Density-matrix bounds for TlF as the orbital space grows

The bond length is set to 2.09 Å. H(M) is the Coulomb Hamiltonian of 8 electrons in the 4 highest filled orbitals of restricted Hartree–Fock/def2-TZVP (core potential on Tl) and the first M − 4 of their MP2 natural virtual orbitals, with 11 inner orbitals (6 a₁, 1 a₂, 2 b₁, 2 b₂) kept full. This finite model is defined by its integrals in double precision, and its lower bounds say nothing about the continuum.

Orbitals (C2v labels; main atomic weights; outer means beyond the valence shells):
1 (a₁): σ; F 2p 68%, Tl 6s 28%
2 (b₁), 3 (b₂): F 2pπ
4 (a₁): σ*; Tl 6s 65%, F 2p 23%
5 (a₁): partly outer F pσ
6 (b₁), 7 (b₂): partly outer F pπ
8 (b₁), 9 (b₂): partly outer Tl pπ
10 (a₁): outer σ

E(M) is its lowest singlet eigenvalue, in millihartree (mEh) from the Hartree–Fock determinant Φ, at −271.0430 hartree. How tight are the lower bounds at M = 5, 7, 9 and 10, and does a bound for one space hold in the next?

Energy bounds are rounded outwards (lower ones down, upper ones up), and the tabulated MP2, CCSD and CCSD(T) energies towards E. The gaps and percentages that follow come from the printed numbers, and are rounded up where marked ≤.

⟨H⟩ is linear in the one- and two-electron density matrices (the moments), so its minimum under conditions that every state obeys is a lower bound, here certified in interval arithmetic. The minimizing moments are called the optimum. With annihilators a, occupations n = a†a and their total N, ⟨B†B⟩ ≥ 0 for any linear combination B of monomials aa (D), a†a† (Q) or a†a (G). For aaa (T1) or a†aa (T2), the three-electron terms cancel in ⟨B†B + BB†⟩ ≥ 0. The moments are spin-invariant, and obey the sum rules ⟨X(N − 8)⟩ = ⟨XS_z⟩ = 0 for X = 1 or a†a.

The MP2 occupations of orbitals 5 to 10 are 0.026, 0.023, 0.023, 0.0087, 0.0087, 0.0043. Full CI gives the trial states Ψ, which are numerically exact.
M | determinants | totally symmetric singlet functions | distinct moments | E ≤
5 | C(5,4)² = 25 | 8 | 76 | −14.5863
7 | C(7,4)² = 1,225 | 142 | 209 | −91.939
9 | C(9,4)² = 15,876 | 1,386 | 504 | −116.447
10 | C(10,4)² = 44,100 | 3,588 | 755 | −121.649

Lower bounds, each with its gap over the correlation energy −E(M) and its seconds:
M | DQ | DQG | DQG+T1 | DQG+T1+T2
5 | −14.5864 (≤ 0.00069%, 0.01) | −14.5864 (≤ 0.00069%, 0.03) | −14.5864 (≤ 0.00069%, 0.04) | −14.5864 (≤ 0.00069%, 0.08)
7 | −552 (500%, 0.03) | −93.934 (2.2%, 0.06) | −93.513 (1.7%, 0.1) | −92.155 (0.23%, 0.6)
9 | −1028 (783%, 0.09) | −122.74 (5.4%, 0.2) | −119.38 (2.5%, 0.5) | −116.746 (0.26%, 3.7)
10 | −1167 (859%, 0.2) | −130.47 (7.3%, 0.4) | −126.69 (4.1%, 1.0) | −121.972 (0.27%, 9.1)
At M = 5 there are only two holes, for which Q is exact.

At M = 7 (moments are uncertified), the DQG optimum violates T1, for example on orbitals 1 [σ], 2 [F 2pπ], 4 [σ*], 5 [partly outer F pσ] and 6 [partly outer F pπ]. Take B₁ = a₄↑a₂↑a₁↑ and B₂ = a₆↑a₅↑a₄↑ (braces are anticommutators).
rounded mean of | Ψ | DQG
{B₁†, B₁} = n₁↑n₂↑n₄↑ + (1−n₁↑)(1−n₂↑)(1−n₄↑) = 1 − n₁↑ − n₂↑ − n₄↑ + n₁↑n₂↑ + n₁↑n₄↑ + n₂↑n₄↑ | 0.97868 | 0.97803
{B₂†, B₂} = n₄↑n₅↑n₆↑ + (1−n₄↑)(1−n₅↑)(1−n₆↑) | 0.00105 | 0.00072
{B₁†, B₂} = [n₄↑ + (1−n₄↑)]a†₁↑a†₂↑a₆↑a₅↑ = a†₁↑a†₂↑a₆↑a₅↑ | 0.02920 | 0.03016
In the last column the cross term's size exceeds the Cauchy–Schwarz limit √(0.97803×0.00072) = 0.02654. For B = B₁ − 25B₂, ⟨B†B + BB†⟩ = 0.97803 + 625×0.00072 − 50×0.03016 = −0.07997, against 0.17493 in Ψ. Alone, this 2×2 block gives E ≥ −93.927, closing 0.4% of the gap.

At M = 7, the DQG optimum violates T2, for example on orbitals 1 [σ], 2 [F 2pπ], 4 [σ*], 5 [partly outer F pσ] and 6 [partly outer F pπ]. Take B₁ = a†₆↓a₄↑a₁↑ and B₂ = a†₂↓a₅↑a₄↑.
rounded mean of | Ψ | DQG
{B₁†, B₁} = n₁↑n₄↑(1−n₆↓) + (1−n₁↑)(1−n₄↑)n₆↓ = n₆↓ + n₁↑n₄↑ − n₁↑n₆↓ − n₄↑n₆↓ | 0.97949 | 0.97894
{B₂†, B₂} = (1−n₂↓)n₄↑n₅↑ + n₂↓(1−n₄↑)(1−n₅↑) | 0.00168 | 0.00131
{B₁†, B₂} = [n₄↑ + (1−n₄↑)]a†₁↑a†₂↓a₆↓a₅↑ = a†₁↑a†₂↓a₆↓a₅↑ | 0.03708 | 0.03950
In the last column the cross term's size exceeds the Cauchy–Schwarz limit √(0.97894×0.00131) = 0.03581. For B = B₁ − 20B₂, ⟨B†B + BB†⟩ = 0.97894 + 400×0.00131 − 40×0.03950 = −0.07706, against 0.16829 in Ψ. Alone, this 2×2 block gives E ≥ −93.922, closing 0.6% of the gap.

At M = 9, the DQG optimum violates T1, for example on orbitals 1 [σ], 4 [σ*] and 5 [partly outer F pσ]. For B = a₅↑a₄↑a₁↑, {B†, B} = n₁↑n₄↑n₅↑ + (1−n₁↑)(1−n₄↑)(1−n₅↑) = 1 − n₁↑ − n₄↑ − n₅↑ + n₁↑n₄↑ + n₁↑n₅↑ + n₄↑n₅↑ has the mean 0.0003 in Ψ, but −0.0010 in that optimum. Alone, this inequality gains next to nothing.

At M = 9, the DQG optimum violates T2, for example on orbitals 1 [σ], 4 [σ*] and 5 [partly outer F pσ]. Take B₁ = a†₅↓a₅↑a₄↑ and B₂ = a†₅↓a₅↑a₁↑.
rounded mean of | Ψ | DQG
{B₁†, B₁} = n₄↑n₅↑(1−n₅↓) + (1−n₄↑)(1−n₅↑)n₅↓ = n₅↓ + n₄↑n₅↑ − n₄↑n₅↓ − n₅↑n₅↓ | 0.0046 | 0.0025
{B₂†, B₂} = n₁↑n₅↑(1−n₅↓) + (1−n₁↑)(1−n₅↑)n₅↓ | 0.0028 | 0.0024
{B₁†, B₂} = [n₅↑(1−n₅↓) − (1−n₅↑)n₅↓]a†₄↑a₁↑ = (n₅↑ − n₅↓)a†₄↑a₁↑ | −0.0032 | −0.0037
In the last column the cross term's size exceeds the Cauchy–Schwarz limit √(0.0025×0.0024) = 0.0024. For B = B₁ + B₂, ⟨B†B + BB†⟩ = 0.0025 + 0.0024 − 2×0.0037 = −0.0025, against 0.0010 in Ψ. Alone, this 2×2 block gives E ≥ −122.59, closing 2.4% of the gap.

The best bounds enclose the fall in E at each step. The last two columns name the first trial state that lies below the smaller space's lower bound.
step | at least | at most | undercuts DQG | undercuts DQ
5 → 7 | −14.5864 − (−91.939) = 77.3526 | −14.5863 − (−92.155) = 77.5687 | M = 7 | M = 7
7 → 9 | −92.155 − (−116.447) = 24.292 | −91.939 − (−116.746) = 24.807 | M = 9 | none here
9 → 10 | −116.746 − (−121.649) = 4.903 | −116.447 − (−121.972) = 5.525 | none here | none here
So a bound does not carry over: the best one for M = 5, 7 or 9 is provably false in the next space.

Floating-point approximations, and the side of E(M) on which the bounds put them:
M | MP2 | CCSD | CCSD(T)
5 | −10.8 above | −14.5863 undecided | −14.5863 undecided
7 | −95.0 below | −90.47 above | −91.762 above
9 | −112.0 above | −115.20 above | −116.06 above
10 | −116.7 above | −120.15 above | −121.26 above
With all 66 virtual orbitals, MP2 gives −219.5.